Weighted clusters for the mixed-spin (1/2, 1) Heisenberg model on a modulated dice lattice, J = (1, 0.5, 0.8)

Spins 1/2 (A sites) and 1 (B sites) sit on an infinite dice lattice with a periodic pattern of couplings. Its 2D cell has three sites (A, B1, B2), and B1(−1,1) is B1 shifted by (−1,1) cells. Each cell's six bonds form three symmetry classes:
class 1, J₁ = 1: A–B1, A–B2 (making three-site paths)
class 2, J₂ = 0.5: A–B1(−1,1), A–B2(−1,1) (making three-site paths)
class 3, J₃ = 0.8: A–B1(−1,0), A–B2(0,1) (making three-site paths)
H = Σ J Sᵢ·Sⱼ counts each bond once, with ħ = 1. Bound the ground-state energy per site, e.

Bounds are rounded outwards (lower ones down, upper ones up). Gaps and percentages come from the printed numbers.

Let c₁, c₂, c₃ be the means of ⟨S·S⟩ over each class. Then e = (2/3)c₁ + (1/3)c₂ + (8/15)c₃. Adding angular momenta shows 2c₁ + 2c₃ ≥ −5/2 on a four-arm star (A, B1, B2, B1(−1,0), B2(0,1)), 2c₁ + 2c₂ ≥ −5/2 on a four-arm star (A, B1, B2, B1(−1,1), B2(−1,1)) and 2c₁ + 2c₂ + 2c₃ ≥ −7/2 on a six-arm star (A, B1, B2, B1(−1,0), B2(0,1), B1(−1,1), B2(−1,1)). Multiplying by 1/6, 1/15 and 0.1 and summing gives e ≥ −0.9334.

Any state bounds e from above. These repeat a unit along the given cell vectors, perhaps with commuting or disjoint gates on top, so that interval arithmetic can evaluate them on the infinite lattice.
optimized unit | repeated by | e ≤
three unentangled spins | (1,0) (0,1) | −0.7666
three spins with 6 commuting gates exp(−iθSᶻSᶻ), one a bond, in local axes | (1,0) (0,1) | −0.8851
two 9-site clusters | (2,0) (2,−3) | −0.8535
two 9-site clusters joined by five 3-site and one 2-site gate | (2,0) (2,−3) | −0.8819

For Anderson's cluster bound, spread one cell's total couplings, 2 for c₁, 1 for c₂ and 1.6 for c₃, over the matching terms in a cluster, to make an operator W. Averaged over its symmetry copies, ⟨W⟩ = 3e in the ground state, so e ≥ λ/3 for its lowest eigenvalue λ. The weights can be tuned, and other terms added with weights that cancel over equivalent places, since neither changes that average. These are six of 50 clusters tried with tuned weights, each the best trade-off of bound and simplicity in its size range, except VI, picked as a weaker contrast:
I, a class-1 bond with two of its seven neighbours: A, B1, B2(0,1), B1(−1,1)
II, a class-1 bond with four of its seven neighbours: A, B1, B2(0,1), A(1,0), B2, B2(−1,1)
III, a class-1 bond with six of its seven neighbours: A, B1, B2, A(1,−1), B2(0,1), A(1,0), B1(−1,1), B1(−1,0)
IV, A with its six neighbours and three further sites: A, B1, B2, A(1,−1), B1(−1,0), B2(0,1), B1(−1,1), B2(−1,1), A(1,0), A(0,−1)
V, A with its six neighbours and four further sites: A, B1(−1,1), B2(−1,1), A(−1,1), B1, B2, A(1,−1), B1(−1,0), B2(0,1), A(1,0), A(0,−1)
VI, A with four of its six neighbours and six further sites: A, B1(−1,1), B2(−1,1), A(−1,1), B1, B2, A(1,−1), A(−1,0), A(0,1), A(1,0), A(0,−1)

The table has certified lower bounds on e, with the number of free weights in brackets. The gap is from a row's best bound to the best trial state's energy, relative to that energy's magnitude, 0.8851.
cluster | sites | bonds by class | equal weights | tuned weights | added pair terms | added four-site terms | gap | seconds
I | 4 | 1+1+1 | −1.0432 | none free | −1.0431 (2) | none free | 18% | <0.1
II | 6 | 2+2+2 | −1.0147 | −0.9686 (3) | none free | none free | 9.4% | 0.1
III | 8 | 2+4+3 | −0.9870 | −0.9218 (6) | −0.9217 (15) | −0.9217 (38) | 4.1% | 0.6
IV | 10 | 2+6+4 | −0.9903 | −0.9040 (3) | −0.9038 (9) | −0.9038 (12) | 2.1% | 2
V | 11 | 4+6+4 | −1.0222 | −0.9037 (4) | −0.9031 (11) | not run | 2.0% | 12
VI | 11 | 4+4+4 | −1.1500 | −1.0983 (3) | −1.0728 (13) | −1.0723 (41) | 21% | 4
On V, tuned weights close 86% of the gap from −1.0222 and added pair terms 0.44%. The 10 sites of IV beat the 11 of VI by 0.1685.

Number the sites of IV from 1 to 10. Each row's terms share its weight evenly.
for | terms | equal weight | mean in a ground state of that W | tuned weight
c₁ | 1–2, 1–3 | 2 | −0.679 | 2
c₂ | 1–7, 1–8 | 1/3 | −0.399 | 1
c₂ | 2–4, 3–4 | 1/3 | −0.672 | 0
c₂ | 5–10, 6–9 | 1/3 | −0.620 | 0
c₃ | 1–5, 1–6 | 0.8 | −0.500 | 1.6
c₃ | 2–9, 3–10 | 0.8 | −0.810 | 0
Equal weights let c₃ be −0.810 on 2–9 but −0.500 on the equivalent 1–5. Tuning gives these two terms the weights 0 and 0.80, and both means become −0.580 in a mixture of the tuned W's lowest states. For total Sᶻ = 5, 6, 7, 8, W's lowest levels are −2.7128, −2.7128, −2.7128, 2.3000, and no other sector goes below the least of them. With these rounded weights, interval Cholesky factorization proves W ≥ −2.7129, so e ≥ −0.9043. The table's −0.9040 comes from a separate certificate, with the weights tuned to seven decimals.

The best lower bound is the table's entry for V with added pair terms, whose certificate isn't printed. So −0.9031 ≤ e ≤ −0.8851, which is 0.1185 to 0.1365 below the unentangled state's −0.7666. Quantum Monte Carlo on 972 sites at temperature 1/20 gives an uncertified −0.8916 ± 0.0001, 64% of the way from the lower bound to the upper.
uncertified mean | optimum of cluster V | best trial state | difference × coefficient in e
c₁ | −0.6272 | −0.6192 | 0.0053
c₂ | −0.5241 | −0.5066 | 0.0058
c₃ | −0.5817 | −0.5691 | 0.0067
The last column adds up to 0.0178, which differs from cluster V's gap of 0.0180 owing to rounding.

Retuning cluster IV, without added terms, at other values of J₃ gives these bounds, beside its uncertified means:
J₃ | e ≥ | c₁ | c₂ | c₃
0.2 | −0.6953 | −0.69 | −0.53 | −0.45
0.4 | −0.7587 | −0.67 | −0.53 | −0.50
0.6 | −0.8288 | −0.65 | −0.53 | −0.55
1 | −0.9832 | −0.61 | −0.51 | −0.61
1.2 | −1.0657 | −0.59 | −0.50 | −0.63
1.6 | −1.2378 | −0.56 | −0.49 | −0.66
Used as a trial state at another J₃, the original ground state has energy e + ((2/3)c₃)(J₃ − 0.8), which can't be below that row's bound. Since e ≤ −0.8851, J₃ = 1.6 gives c₃ ≥ (−1.2378 + 0.8851)/(8/15) ≥ −0.662 and J₃ = 0.2 gives c₃ ≤ (−0.6953 + 0.8851)/(−0.4) ≤ −0.474.